Weighted clusters for a compass-type model on the J₁–J₂ simple cubic lattice, K = (1, 0.8, 0.4)

Spins 1/2 with Pauli matrices σ = (X, Y, Z) sit on the infinite J₁–J₂ simple cubic lattice. Its 3D cell has two sites (A1, A2), and A2(0,0,−1) is A2 shifted by (0,0,−1) cells. Each cell's 18 bonds form three symmetry classes:
class 1, K₁ = 1: x-bonds A1–A2, A1–A2(0,0,−1), A1–A2(−1,0,−1); y-bonds A1–A2(0,1,0), A1–A2(−1,1,0), A1–A2(−1,1,−1) (first neighbours, making a connected net)
class 2, K₂ = 0.8: z-bonds A1–A1(1,0,0), A1–A1(0,0,1), A1–A1(1,0,1), A2–A2(1,0,0), A2–A2(0,0,1), A2–A2(1,0,1) (second neighbours, making sheets)
class 3, K₃ = 0.4: z-bonds A1–A1(0,1,0), A1–A1(1,−1,0), A1–A1(0,1,1), A2–A2(0,1,0), A2–A2(1,−1,0), A2–A2(0,1,1) (second neighbours, making separate nets)
H = Σ K σᵞᵢσᵞⱼ counts each bond once. Here γ is the bond's own axis. Bound the ground-state energy per site, e.

Bounds are rounded outwards (lower ones down, upper ones up). Unless stated otherwise, gaps and percentages come from the printed numbers.

Let k₁, k₂, k₃ be the means of ⟨σᵞσᵞ⟩ over each class. Then e = 3k₁ + 2.4 k₂ + 1.2 k₃. A symmetry that permutes the bonds' axes permutes X, Y and Z with them, by a rotation that includes time reversal if the permutation is odd. A site's half of its bonds splits by axis into anticommuting sums, with norms (1.5, 1.5, 3.6) at A1. Their squares add, so e ≥ −√(1.5² + 1.5² + 3.6²) ≥ −4.1786.

Any state bounds e from above. These repeat a unit along the given cell vectors, perhaps with commuting or disjoint gates on top, so that interval arithmetic can evaluate them on the infinite lattice.
optimized unit | repeated by | e ≤
two unentangled spins | (1,0,0) (0,1,0) (0,0,1) | −1.5 + 10⁻⁶
two spins with 18 commuting gates exp(−iθSᶻSᶻ), one a bond, in local axes | (1,0,0) (0,1,0) (0,0,1) | −1.7874
one 16-site cluster | (2,−1,0) (1,0,2) (0,2,0) | −1.6421
one 16-site cluster joined by four 4-site gates | (2,0,0) (1,−2,0) (0,1,2) | −1.7277

For Anderson's cluster bound, spread one cell's total couplings, 6 for k₁, 4.8 for k₂ and 2.4 for k₃, over the matching terms in a cluster, to make an operator W. Averaged over its symmetry copies, ⟨W⟩ = 2e in the ground state, so e ≥ λ/2 for its lowest eigenvalue λ. The weights can be tuned, and other terms added with weights that cancel over equivalent places, since neither changes that average. These are five of 38 clusters tried with tuned weights, each the best trade-off of bound and simplicity in its size range, except II, picked as a weaker contrast:
I, a tetrahedron with two of its 37 neighbours: A1, A2, A1(0,−1,0), A1(0,0,1), A2(−1,1,0), A1(−1,0,0)
II, A1 with six of its 18 neighbours: A1, A2, A2(0,1,0), A2(0,0,−1), A2(−1,1,0), A2(−1,0,−1), A2(−1,1,−1)
III, a tetrahedron with four of its 40 neighbours: A1, A1(1,0,0), A1(0,1,0), A1(0,0,−1), A2(0,0,−1), A2(0,1,0), A2(0,1,−1), A2(−1,1,−1)
IV, a tetrahedron with seven of its 36 neighbours: A1, A2, A1(0,0,1), A2(−1,1,0), A1(−1,0,0), A2(−1,0,0), A2(−1,0,−1), A1(0,−1,0), A1(0,1,1), A2(0,1,0), A2(0,1,1)
V, a class-1 bond with twelve of its 26 neighbours: A1, A2, A1(0,−1,−1), A2(0,1,1), A1(0,1,1), A2(0,−1,−1), A1(0,−1,0), A2(0,1,0), A1(1,−1,0), A2(−1,1,0), A1(0,0,1), A2(0,0,−1), A1(1,0,1), A2(−1,0,−1)

The table has certified lower bounds on e, with the number of free weights in brackets. The gap is from a row's best bound to the best trial state's energy, relative to that energy's magnitude, 1.7874.
cluster | sites | bonds by class | equal weights | tuned weights | added pair terms | added four-site terms | gap | seconds
I | 6 | 6+3+4 | −2.8216 | −2.6099 (6) | −2.6044 (20) | −2.5915 (71) | 45% | 0.4
II | 7 | 6+6+6 | −2.7216 | none free | −2.5595 (1) | none free | 43% | 0.1
III | 8 | 12+6+6 | −2.4714 | −2.4680 (1) | −2.4412 (5) | −2.4405 (11) | 37% | 0.8
IV | 11 | 17+9+10 | −2.3828 | −2.3236 (19) | −2.2791 (77) | not run | 28% | 23
V | 14 | 23+12+16 | −2.3534 | −2.2810 (13) | −2.2267 (60)* | not run | 25% | 74
A * marks a search that stopped early. On V, tuned weights close 13% of the gap from −2.3534 and added pair terms 9.6%.

Number the sites of V from 1 to 14. Each row's terms share its weight evenly.
for | terms | equal weight | mean in a ground state of that W | tuned weight
k₁ | 1–2 | 6/23 | −0.571 | 0.57
k₁ | 1–8, 1–10, 2–7, 2–9 | 24/23 | −0.473 | 1.92
k₁ | 1–12, 1–14, 2–11, 2–13 | 24/23 | −0.469 | 1.62
k₁ | 3–6, 4–5 | 12/23 | −0.614 | 0.12
k₁ | 3–12, 3–14, 4–11, 4–13 | 24/23 | −0.567 | 0.44
k₁ | 5–8, 5–10, 6–7, 6–9 | 24/23 | −0.600 | 0.68
k₁ | 7–14, 8–13, 9–12, 10–11 | 24/23 | −0.531 | 0.65
k₂ | 1–11, 1–13, 2–12, 2–14 | 1.6 | −0.177 | 2.56
k₂ | 3–7, 3–9, 4–8, 4–10 | 1.6 | −0.232 | 0.94
k₂ | 7–9, 8–10 | 0.8 | −0.293 | 0.48
k₂ | 11–13, 12–14 | 0.8 | −0.390 | 0.82
k₃ | 1–3, 2–4 | 0.3 | −0.114 | 0.36
k₃ | 1–5, 2–6 | 0.3 | −0.117 | 0.35
k₃ | 1–7, 1–9, 2–8, 2–10 | 0.6 | −0.042 | 0.97
k₃ | 5–11, 5–13, 6–12, 6–14 | 0.6 | −0.077 | 0.47
k₃ | 7–11, 8–12, 9–13, 10–14 | 0.6 | −0.235 | 0.25
Equal weights let k₂ be −0.390 on 11–13 but −0.177 on the equivalent 1–11. Tuning gives these two terms the weights 0.41 and 0.64, and both means become −0.246 in a mixture of the tuned W's lowest states. With these rounded weights, interval Cholesky factorization proves W ≥ −4.5620, so e ≥ −2.2810.

That optimum still tells apart operators that the lattice makes equivalent. Added terms equalize the sets (a) and (b) in turn, each the best of up to four tried, using nine of the 47 further free weights.
set | added terms | mean just before its turn | weight
(a) | X₁X₁₁, X₁X₁₃, X₂X₁₂, X₂X₁₄ | 0.611 | −0.027
(a) | Y₁Y₁₁, Y₁Y₁₃, Y₂Y₁₂, Y₂Y₁₄ | 0.557 | −1.328
(a) | X₃X₇, X₃X₉, X₄X₈, X₄X₁₀ | 0.518 | −0.034
(a) | Y₃Y₇, Y₃Y₉, Y₄Y₈, Y₄Y₁₀ | 0.695 | 0.308
(a) | X₇X₉, X₈X₁₀ | 0.515 | −0.173
(a) | Y₇Y₉, Y₈Y₁₀ | 0.704 | 0.539
(a) | X₁₁X₁₃, X₁₂X₁₄ | 0.631 | 0.313
(a) | Y₁₁Y₁₃, Y₁₂Y₁₄ | 0.587 | 0.402
(b) | X₃X₈, X₃X₁₀, X₄X₇, X₄X₉ | −0.302 | −0.001
(b) | Y₅Y₁₂, Y₅Y₁₄, Y₆Y₁₁, Y₆Y₁₃ | −0.128 | 0.001
(b) | X₇X₈, X₉X₁₀ | −0.298 | 0
The 16 earlier weights are now 0.755, 2.171, 2.16, 0.071, 0.586, 0.084, 0.173, 2.304, 0.829, 0.47, 1.197, 0.567, 0.253, 1.18, 0.347, 0.053. With this rounding, W ≥ −4.4539, so e ≥ −2.2270, a gain of 0.054. With unrounded weights, the two steps bring 92% and 8% of the gain. The table's −2.2267 comes from a separate certificate, with all 60 free weights tuned to seven decimals.

The best lower bound is the table's entry for V with added pair terms, whose certificate isn't printed. So −2.2267 ≤ e ≤ −1.7874, which is 0.2874 to 0.7267 below the unentangled state's −1.5.
uncertified mean | optimum of cluster V | best trial state | difference × coefficient in e
k₁ | −0.5131 | −0.5127 | 0.0012
k₂ | −0.2494 | −0.0886 | 0.3859
k₃ | −0.0732 | −0.0306 | 0.0511
The last column adds up to 0.4382, which differs from cluster V's gap of 0.4393 as its optimum's means are only approximate.

Retuning cluster IV, without added terms, at other values of K₂ gives these bounds, beside its uncertified means:
K₂ | e ≥ | k₁ | k₂ | k₃
0.2 | −1.9811 | −0.58 | −0.11 | −0.14
0.4 | −2.0683 | −0.58 | −0.18 | −0.11
0.6 | −2.1863 | −0.56 | −0.21 | −0.09
1 | −2.4742 | −0.53 | −0.26 | −0.08
1.2 | −2.6342 | −0.52 | −0.27 | −0.08
1.6 | −2.9736 | −0.50 | −0.29 | −0.07
Used as a trial state at another K₂, the original ground state has energy e + (3k₂)(K₂ − 0.8), which can't be below that row's bound. Since e ≤ −1.7874, K₂ = 1.6 gives k₂ ≥ (−2.9736 + 1.7874)/2.4 ≥ −0.495 and K₂ = 0.2 gives k₂ ≤ (−1.9811 + 1.7874)/(−1.8) ≤ 0.108.